Eight spin-½ bosons on Haldane's sphere at 2l = 10 with V₀ and V₁ repulsion, total spin 0

N = 8 spin-½ bosons share the 11 orbitals of one Landau level on a sphere, a finite shell with l = 5. That is the value 2l = (3/2) N − 2 of Halperin's singlet ν = 2/3 state. With n_m the number of pairs of angular momentum 2l − m (spin triplets for even m, singlets otherwise), and Haldane's pseudopotentials V_m as coefficients,
H = n₀ + 0.5 n₁.
Bound the lowest energy E with total spin S = 0.

Bounds are rounded outwards (lower ones down, upper ones up), and the certificate's constant down. Gaps come from the printed numbers, and the shares of the excess are rounded to sum to 100%.

The 11 numbers n_m ≥ 0 sum to 28, of which S(S + 1)/2 + 3N(N − 2)/8 = 18 are triplets. Spread evenly over the pair states they give 7.45, the mean energy of all 143,143 states with S = S_z = 0. The best S = 0 vector in 39,131 occupation states (5 s) gives E ≤ 2.36. Gaps to the upper bound are given as shares of the 5.09 gained below that mean.

Minimizing ⟨H⟩ over mean n_m, under conditions that every state obeys, bounds E from below. The rank-k density multipole has the square G_k = 8 + 2 Σ R_k(m) n_m ≥ 0, where the 6j symbol in R_k(m) = 11(−1)^m{5 5 10−m; 5 5 k} makes it a polynomial in x = (10 − m)(11 − m)/60 − 1: R₁ = x, R₂ = (60 x² + x − 20)/39. The spin density gives G′_k = 24 + 2 (Σ_triplet − 3 Σ_singlet) R_k n_m ≥ 0.
The G_k with k ≤ 2 leave the bound at the trivial 0.
With G₁, …, G₃ alone, the minimum 0.63 has n₀ ≈ 0.633, n₂ ≈ 16.35, n₅ = 247/84, n₆ = 53/52 and n₇ = 593/84, where R₃ ≈ 0.330, −0.338, 0.462, 0.295, −0.047 and G₁ = G₂ = G₃ = 0.
Each row gives the bound, and the multipole that its minimum violates most (relative to its constant term), both from unrounded n_m.
conditions | E ≥ | gap | worst multipole | time
G_k, k ≤ 2 | 0.00 | 46% | G₃ = −12 | <1 ms
G_k, k ≤ 3 | 0.63 | 34% | G′₂ = −6.2 | 1 ms
all G_k, G′_k | 0.68 | 33% | all ≥ 0 | 8 ms

A rounded certificate for the full linear program subtracts
0.258 G₁ + 0.249 G₂ + 0.111 G₃ + 0.008 G′₂ − 0.02 (triplets − 18)
from H, leaving the constant −5.4960 and pair energies ≥ 0.2190. So E ≥ 28·0.2190 − 5.4960 ≥ 0.63. The best trial state's excess of 1.73 over that sits, by unrounded values, in G₂ (34%), G₃ (30%), n₁ (11%), n₄ (9%), G′₂ (7%) and n₃ (5%), with the other 4% in smaller terms. The unrounded certificate, which isn't printed, proves the stronger 0.68.

In all, 0.68 ≤ E ≤ 2.36, with the lower bound from the unrounded certificate.

The mean n_m for m ≤ 9 at each optimum, and the structure factor from all the unrounded n_m (uncertified):
m | x | spread evenly | linear program | best trial
0 | 0.83 | 5.73 | 0.68 | 1.82
1 | 0.50 | 3.45 | 0 | 1.08
2 | 0.20 | 4.64 | 16.11 | 10.14
3 | −0.07 | 2.73 | 0 | 2.67
4 | −0.30 | 3.55 | 0 | 2.32
5 | −0.50 | 2.00 | 4.24 | 1.94
6 | −0.67 | 2.45 | 0.12 | 2.82
7 | −0.80 | 1.27 | 5.76 | 3.75
8 | −0.90 | 1.36 | 1.09 | 0.82
9 | −0.97 | 0.55 | 0 | 0.56
G_k/8 for k = 1, …, 10, linear program: 0, 0, 0, 0.98, 3.20, 2.16, 1.92, 1.11, 0.11, 0.63.
Best trial: 0.00, 0.29, 0.59, 1.12, 2.28, 1.47, 1.24, 1.33, 0.90, 0.80.

The same conditions, spin by spin:
S | E ≥ | E ≤
0 | 0.68 | 2.36
1 | 0.66 | 2.35
2 | 0.62 | 2.33
3 | 0.57 | 2.30
4 | 0.60 | 2.25
No spin is excluded for the ground state. A Zeeman term −B S_z forces S = 4 when B > 1.68.